Free energy of the Ising antiferromagnet in a field on the edge-decorated triangular lattice

The infinite edge-decorated triangular lattice has sites A, B, C and D in each cell (x,y). The bonds are A–B, A–B(−1,0), B–C, B–C(1,−1), B–D, B–D(0,−1) and their translates, where a bare letter means cell 0. Each site has a spin + or −, and δᵢⱼ is 1 for equal spins and 0 otherwise, while uᵢ is 1 for + and 0 for −. The Boltzmann weight has a factor (1/6)^δᵢⱼ for each bond and (3/2)^uᵢ for each site. Up to a shift of the energy's zero, that is H = −ΣJσᵢσⱼ − hΣσᵢ with βJ = −0.896 and βh = 0.203. Z sums these weights on a box of N sites with free boundaries. Bound p = lim (ln Z)/N, which is −βf per site.

Bounds are rounded outwards (lower ones down, upper ones up), and the gaps between them come from the printed numbers.

Give the states +, − independent probabilities (50/51, 1/51) on A, C and D; (0, 1) on B. By Gibbs–Bogoliubov, p is at least any state's entropy plus its mean log weight, here 0.0724 + (1/34) ln(1/6) + (25/34) ln(3/2), so p ≥ 0.3178.

Order the sites by y, then x, then letter, and write the weight as a product of one factor W per site, which depends on that site and on a few earlier ones, its shield. Summing over the last site turns its W into a number R(shield), and so on backwards, so each site multiplies Z by between min R and max R. Moving a positive factor from some sites in one W to their translates in another leaves p unchanged, and can make R more even. Each site is numbered 0, and its shield 1, 2, … is the first k of its list, but always includes those before the semicolon, with which it interacts.
A: B(−1,0); C(1,−1), D(0,−1), D(−1,0), C(2,−1), D(1,−1), C(3,−1), D(2,−1), C(−1,0)
B: A, C(1,−1), D(0,−1); D(−1,0), C(2,−1), D(1,−1), C(3,−1), D(2,−1), C(−1,0)
C: B; D(−1,0), C(−1,0), D(−2,0), C(2,−1), D(1,−1), C(−2,0), D(−3,0), C(3,−1)
D: B; C, D(−1,0), C(2,−1), D(1,−1), C(3,−1), D(2,−1), C(−1,0), D(−2,0)

With nothing moved, only the sites that interact with site 0 matter.
A: W = (1/6)^δ₀₁ · (3/2)^u₀, so R(+) = 1/4 + 1 = 5/4, R(−) = 3/2 + 1/6 = 5/3.
B: W = (1/6)^(δ₀₁ + δ₀₂ + δ₀₃) · (3/2)^u₀, so R(+++) = 1/144 + 1 = 145/144, R(++−) = R(+−+) = R(−++) = 1/24 + 1/6 = 5/24, R(+−−) = R(−+−) = R(−−+) = 1/4 + 1/36 = 5/18, R(−−−) = 3/2 + 1/216 = 325/216.
C: W = (1/6)^δ₀₁ · (3/2)^u₀, so R(+) = 1/4 + 1 = 5/4, R(−) = 3/2 + 1/6 = 5/3.
D: W = (1/6)^δ₀₁ · (3/2)^u₀, so R(+) = 1/4 + 1 = 5/4, R(−) = 3/2 + 1/6 = 5/3.
Hence 5/4 × 5/24 × 5/4 × 5/4 ≤ e^(4p) ≤ 5/3 × 325/216 × 5/3 × 5/3, and −0.225 ≤ p ≤ 0.486.

At k = 1, move factors from 1 of A to 0 of B; 1 of B to 0 of A; 2 of B to 0 of C; 3 of B to 0 of D; 1 of C to 0 of B and 1 of D to 0 of B.
A: W = (1/6)^δ₀₁ · (3/2)^(2u₀) · (7/4)^u₁, so R(+) = 21/32 + 7/4 = 77/32, R(−) = 9/4 + 1/6 = 29/12.
B: W = (1/6)^(δ₀₁ + δ₀₂ + δ₀₃) · (3/2)^(u₀ − u₁ − u₂ − u₃) · (4/7)^(3u₀), so R(+++) = 0.0004 + 0.2963 = 0.2967, R(++−) = R(+−+) = R(−++) = 0.00346 + 0.07407 = 0.07753, R(+−−) = R(−+−) = R(−−+) = 0.03110 + 0.01852 = 0.04962, R(−−−) = 0.2799 + 0.0046 = 0.2845.
C: W = (1/6)^δ₀₁ · (3/2)^(2u₀) · (7/4)^u₁, so R(+) = 21/32 + 7/4 = 77/32, R(−) = 9/4 + 1/6 = 29/12.
D: W = (1/6)^δ₀₁ · (3/2)^(2u₀) · (7/4)^u₁, so R(+) = 21/32 + 7/4 = 77/32, R(−) = 9/4 + 1/6 = 29/12.
Hence, rounding outwards, 77/32 × 0.04961 × 77/32 × 77/32 ≤ e^(4p) ≤ 29/12 × 0.2967 × 29/12 × 29/12, and −0.093 ≤ p ≤ 0.359.

Next, arbitrary moved factors are optimized for each side separately, the lower one by a local search. The upper bound is then the Markov entropy decomposition, which replaces the entropy per site by that of a site given its shield. Gaps are relative to Δ = p + 0.4479, the gain over uniformly random states, which is 0.766 at the midpoint of the best bounds.
k | shield states | p ≥ | p ≤ | gap/Δ | time
1 | 14 | 0.317 | 0.356 | 5.1% | 0.2 s
2 | 20 | 0.3179 | 0.3279 | 1.3% | 0.2 s
3 | 32 | 0.3180 | 0.3209 | 0.38% | 0.3 s
4 | 64 | 0.31801 | 0.31853 | 0.068% | 0.3 s
5 | 128 | 0.31801 | 0.31816 | 0.020% | 0.4 s
6 | 256 | 0.3180170 | 0.3180225 | 0.00072% | 0.5 s
7 | 512 | 0.3180170 | 0.3180218 | 0.00063% | 1 s
8 | 1,024 | 0.3180170 | 0.3180195 | 0.00033% | 3 s
9 | 2,048 | 0.31801703 | 0.31801766 | 8.2×10⁻⁵% | 9 s

The table's lower bounds first beat the product state's at k = 2. The Bethe approximation, 0.31801734, is not excluded by the bounds. At k = 7, the upper bound is 0.486 with nothing moved, 0.3555 with one-site factors, 0.318493 with pairs, 0.3180255 with triples, 0.3180220 with four-site factors and 0.3180218 with all.

The local distribution that attains the k = 9 upper bound has, uncertified, ⟨δᵢⱼ⟩ = 0.019 and ⟨uᵢ⟩ = 0.736, against 0.020 and 0.735 in the product state. With the weight (3/2)^(uᵢ) changed to w^(uᵢ), w = 250/167 gives p ≤ 0.31654684 and w = 1503/1000 gives p ≤ 0.31948853. As p is convex in ln w, with slope ⟨uᵢ⟩, chords to p ≥ 0.31801703 prove 0.73582 ≤ ⟨uᵢ⟩ ≤ 0.73649, averaged over sites.